The saturation field of a spin-½ Heisenberg strip with three sites, two squares and one hexagon per cell

Each cell n ∈ ℤ has spins aₙ, bₙ and cₙ of length ½ (ħ = 1), and

H = H₀ − h Sᶻ_total, with H₀ = Σₙ [aₙ·bₙ + aₙ·cₙ + cₙ·aₙ₊₂ + aₙ·aₙ₊₁ + bₙ·bₙ₊₁].

Bracket h_sat, the least h at which the polarized state is a ground state.

Upper bounds are rounded up, after adding a tiny safety margin.

The polarized state has ⟨H₀⟩ = 1.25 per cell. A magnon (one spin lowered by a step) of momentum k costs an eigenvalue of h + T, where the Hermitian matrix T has

T_aa = −2.5 + cos k, T_bb = −1.5 + cos k, T_cc = −1, T_ab = 0.5, T_ac = 0.5 (1 + e^(−2ik)), T_bc = 0.

With u = cos k, det(h + T) = h³ + 2uh² − 5h² − 6uh + 7.5h − u³ + 0.5u² + 4u − 3.5. This is h(h² − 3h + 1.5) at k = 0 and (h − 4)(h² − 3h + 1.5) at k = π. Over all k, the largest root in h occurs at k = π. Below it a magnon lowers the energy, so h_sat ≥ h₁ = 4, where det(h + T) = −(u + 1)(u² − 1.5u − 10.5).

For each spin let ν = ½ − Sᶻ and β = S⁺. Then, summing the quadratic form over sites, H = const + β†(h + T)β + V, with

V = Σₙ [ν(aₙ)ν(bₙ) + ν(aₙ)ν(cₙ) + ν(cₙ)ν(aₙ₊₂) + ν(aₙ)ν(aₙ₊₁) + ν(bₙ)ν(bₙ₊₁)].

At h = 4, with |A|² = A†A, β†(h + T)β = Σₙ [(1/6) |a⁺ₙ + 3b⁺ₙ|² + (1/6) |a⁺ₙ + 3c⁺ₙ|² + (1/6) |3c⁺ₙ + a⁺ₙ₊₂|² + (1/2) |a⁺ₙ + a⁺ₙ₊₁|² + (1/2) |b⁺ₙ + b⁺ₙ₊₁|²]. Every part is nonnegative at h₁, so h_sat = h₁ exactly.

For comparison, H is the sum of the translates of

K = (1/2) (a₂·b₂ + a₃·b₃) + a₂·c₂ + c₁·a₃ + a₂·a₃ + b₂·b₃ − h[(1/2) (aᶻ₂ + aᶻ₃ + bᶻ₂ + bᶻ₃ + cᶻ₁ + cᶻ₂)],

whose polarized state lies below all its states with 1, 2, 3 and 4 magnons beyond h ≈ 4.00000, 3.110, 2.457 and 1.555 respectively (no larger number needs more than the highest of these), so h_sat ≤ 4.00001.

With coupling g on bₙ·bₙ₊₁, the cluster a₁…b₃ confirms each h₁ as h_sat to 0.00001:

g | h₁ | reached at
−1 | 3.8921 | k = π
0.25 | (9 + 3√5)/4 ≈ 3.9271 | k = π
0.5 | 3.9422 | k = π
1.5 | 4.1813 | k = π
2 | 4.7533 | k = π
3 | 6.5860 | k = π